Temple's bound with a proved gap for a 12-site piece of the triangular lattice in the Hubbard model

The sites, with one orbital each, lie on a triangular grid:

   1
 2   3   4
   5   6   7   8   9
        10  11  12

The 21 nearest-neighbour bonds are 1–2–3–4, 5–6–7–8–9, 10–11–12, 1–3, 2–5, 3–5, 3–6, 4–6, 4–7, 6–10, 7–10, 7–11, 8–11, 8–12 and 9–12. The Hamiltonian is H = −t Σ hᵢⱼ + U Σ nᵢ↑nᵢ↓, where hᵢⱼ = Σσ (c†ᵢσ cⱼσ + h.c.) hops along a bond. Here t = 1 and U = 8, so energies are in units of t.

With three electrons and total spin 1/2, this finite lattice model has 572 multiplets, with energies E₀ ≤ E₁ ≤ …. We bound E₀ from both sides, using only products of the Hamiltonian with vectors.

Bounds are rounded outwards: lower ones (including Temple's ρ) down, and upper ones (the mean energies) up. Differences and percentages come from the printed numbers.

Temple's inequality says that a state with mean energy m and variance σ² gives E₀ ≥ m − σ²/(ρ − m), provided that m < ρ ≤ E₁. It follows from ⟨(H − E₀)(H − ρ)⟩ ≥ 0. A Ritz value for E₁ is an upper bound, so it can't serve as ρ. But the repulsion is positive, so no level Eⱼ falls as U grows, and at U = 0 all are known. The one-electron levels are −3.8282, −2.9380, −1.7627, −0.5965, −0.2216, 0.4098, 0.5684, 1.1174, 1.4062, 1.6986, 2.0429 and 2.1037. Listing their occupations from the lowest up, the free doublets begin:

level | occupations | energy
E₀ | 21 | −10.5944
E₁ | 12 | −9.7042
E₂ | 201 | −9.4191
E₃–E₄ | 111 | −8.5289
E₅ | 2001 | −8.2529

The free E₁ gives ρ = −9.705, but at U = 8 the best trial state has m = −9.8030639, which leaves little room. So start from E₂ ≥ −9.420 and raise U in steps, with the start and the steps planned from the numerical low spectrum up to the final U. Eⱼ ≥ x means that at most j levels lie below x, so finding i of them in a window under x leaves at most j − i below the window, there and at all larger U. Residuals verify each value to 10⁻⁴ (<0.01 s in all, without the planning).

U | known | eigenvalues found below that | conclusion
1.95 | E₂ ≥ −9.420 | −9.4250 | E₁ ≥ −9.426

So ρ = −9.426 is valid at U = 8. The trial states are Lanczos vectors grown from the free ground doublet, which has Σ⟨nᵢ↑nᵢ↓⟩ = 0.00163 + 0.00540 + 0.03398 + 0.01110 + 0.01012 + 0.03867 + 0.03861 + 0.01623 + 0.00105 + 0.00984 + 0.02110 + 0.00488 = 0.19261, and so m ≈ −10.5944 + 8×0.19261. The tridiagonal matrix begins with −9.05, 4.73, −3.18, 0.97, 0.94 on its diagonal and 3.15, 2.46, 3.59, 5.62 beside it. Lehmann's bound is Temple's for the vector of the same Krylov space that makes it highest. Widths are shares of the 0.750 that m gains in all.

Lanczos steps | m ≥ E₀ | σ² | ρ − m | Temple | width | Lehmann | width
0 | −9.053 | 9.95 | −0.373 | no bound | – | no bound | –
1 | −9.741 | 0.275 | 0.315 | −10.62 | 117% | −10.60 | 115%
2 | −9.785 | 0.0910 | 0.359 | −10.04 | 34% | −9.98 | 26%
3 | −9.795 | 0.0377 | 0.369 | −9.90 | 14% | −9.861 | 8.8%
4 | −9.801 | 0.0115 | 0.375 | −9.832 | 4.1% | −9.822 | 2.8%
6 | −9.80287 | 0.000929 | 0.37687 | −9.8054 | 0.34% | −9.8047 | 0.24%
8 | −9.80303 | 0.000103 | 0.37703 | −9.80331 | 0.037% | −9.80322 | 0.025%
10 | −9.803056 | 0.000044 | 0.377056 | −9.80318 | 0.017% | −9.803102 | 0.0061%
12 | −9.8030639 | 0.0000045 | 0.3770639 | −9.803076 | 0.0016% | −9.803072 | 0.0011%

Taking E₀ ≈ −9.8030639, after two steps the upper bound is off by 0.018 and Temple's by 0.24. The inequality allows the admixed states to sit at ρ, 0.377 above E₀, while their typical excitation energy σ²/(m − E₀) is 0.0910/0.018 ≈ 5.1. The numerical E₁ ≈ −9.087 in place of ρ would narrow Temple's last bracket by a factor of 1.90. Temple's last bound is −9.803076, and Lehmann's best gives −9.803072 ≤ E₀ ≤ −9.8030639. This doublet is nondegenerate, with the next at least 0.3770639 higher.